Exact dimer ground states of a spin-(½, ½, 1) chain with one dimer and a lone spin per cell

Each cell n ∈ ℤ has spins aₙ, bₙ and cₙ of lengths ½, ½ and 1 (ħ = 1), in that order. With Tₙ = aₙ + bₙ,

H = D + λV, D = Σₙ 0.5 Tₙ², V = Σₙ [cₙ·Tₙ₊₁ − cₙ·Tₙ + aₙ₊₁·Tₙ].

Singlets on these dimers have energy 0. Bracket the range −λ₋ ≤ λ ≤ λ₊ in which no state is lower.

Bounds are rounded outwards (lower ones down, upper ones up), but values after ≈ are rounded to the nearest. Percentages come from the printed bounds.

If C is a spin, or a sum of spins, outside a dimer of total spin T, and has length at most ℓ, then −r T²/2 ≤ C·T ≤ ℓ T²/2, with r = 1 for ℓ = ½ and ℓ + 1 otherwise, the triplet being the worst case. H ≥ 0 as long as each dimer's term in D pays for its terms in λV.

For λ > 0, the terms of V, grouped by dimer, obey (cₙ₋₁ + aₙ₊₁)·Tₙ − cₙ·Tₙ ≥ −(5/2 + 1) Tₙ²/2, so λ₊ ≥ 2/7. H is also the sum of the translates of

0.5 T₂² + λ[c₁·T₂ − c₂·T₂ + a₃·T₂],

which on c₁…a₃ first turns negative at |λ| = 0.2984 for total spin ½, 0.3506 for 3/2 and 0.6107 for 5/2 (and no sooner for any other), so λ₊ ≥ 0.298.

Any state with ⟨λV⟩ < 0 wins once |λ| > ⟨D⟩/|⟨V⟩|. Trial states that gained little or nothing are left out. As a product state that repeats every two cells, couple b₁ + c₁ (spin 3/2) with a₂ to total spin 1, pointing down, so that ⟨b₁·a₂⟩ = −5/12, ⟨c₁·a₂⟩ = −5/6, ⟨bᶻ₁⟩ = −5/12, ⟨cᶻ₁⟩ = −5/6 and ⟨aᶻ₂⟩ = 1/4; likewise b₂ + c₂ with a₃, pointing up. Per cell this has ⟨D⟩ = 41/48 and ⟨V⟩ = −341/144, so λ₊ ≤ 123/341 ≈ 0.3607. The best state of a finite run, with singlets and unpolarized lone spins elsewhere, gives λ₊ ≤ 0.3577 on c₁…b₃ (total spin 1), 0.3435 on c₁…c₃ (1), 0.3374 on c₁…b₄ (1) and 0.3341 on c₁…c₄ (1). Matrix-product states of bond dimension χ give λ₊ ≤ 0.9840/2.9504 ≤ 0.3336 (χ = 4), 0.9296/2.8383 ≤ 0.3276 (χ = 8) and 0.8930/2.7422 ≤ 0.3257 (χ = 16). Sharing each term among its copies in a cluster, equally or optimally, gives these lower bounds on λ₊:

best cluster tried of each length | equal shares | optimized | short of 0.3257 by | time
c₁…a₃ | 0.298 | 0.298 | 8.5% | 0.02 s
b₁…a₃ | 0.298 | 0.298 | 8.5% | 0.02 s
a₁…a₃ | 0.198 | 0.307 | 5.7% | 0.04 s
c₁…a₄ | 0.298 | 0.312 | 4.2% | 0.08 s
a₁…c₃ | 0.255 | 0.315 | 3.3% | 0.2 s
a₁…a₄ | 0.239 | 0.3171 | 2.6% | 1 s
a₁…b₄ | 0.2529 | 0.3182 | 2.3% | 6 s

So 0.3182 ≤ λ₊ ≤ 0.3257. The lower bound comes from the row a₁…b₄, and the upper from the state with χ = 16, by separate certificates that are not printed.

For λ < 0, the terms of −V, grouped by dimer, obey cₙ·Tₙ − (cₙ₋₁ + aₙ₊₁)·Tₙ ≥ −(2 + 3/2) Tₙ²/2, so λ₋ ≥ 2/7. H is also the sum of the translates of

0.5 T₂² + λ[c₁·T₂ − c₂·T₂ + a₃·T₂],

which on c₁…a₃ first turns negative at |λ| = 0.4384 for total spin ½, 0.3275 for 3/2, 0.4678 for 5/2 and 2.0000 for 7/2, so λ₋ ≥ 0.327.

As a product state that repeats every two cells, couple a₁ with b₁ to a singlet, so that ⟨a₁·b₁⟩ = −3/4; couple c₂ with b₂ to total spin ½, pointing down, so that ⟨b₂·c₂⟩ = −1, ⟨cᶻ₂⟩ = −2/3 and ⟨bᶻ₂⟩ = 1/6; point c₁, a₂ up. Per cell this has ⟨D⟩ = 5/12 and ⟨V⟩ = 1, so λ₋ ≤ 5/12 ≈ 0.4167. Finite runs give λ₋ ≤ 0.3780 on c₁…c₂ (total spin 1), 0.3638 on c₁…b₃ (1), 0.3578 on c₁…c₃ (1), 0.3568 on c₁…b₄ (1) and 0.3567 on c₁…c₄ (2). Clusters give these lower bounds on λ₋:

best cluster tried of each length | equal shares | optimized | short of 0.3567 by | time
c₁…a₃ | 0.327 | 0.327 | 8.3% | 0.03 s
a₁…c₂ | 0.278 | 0.3502 | 1.8% | 0.05 s
c₁…c₃ | 0.327 | 0.3511 | 1.6% | 0.06 s
c₁…a₄ | 0.327 | 0.3511 | 1.6% | 0.09 s
a₁…c₃ | 0.298 | 0.3536 | 0.87% | 0.3 s
c₁…c₄ | 0.340 | 0.3540 | 0.76% | 3 s
a₁…b₄ | 0.267 | 0.3536 | 0.87% | 8 s

So 0.354 ≤ λ₋ ≤ 0.3567. The lower bound comes from the row c₁…c₄, and the upper from the finite run c₁…c₄, by separate certificates that are not printed.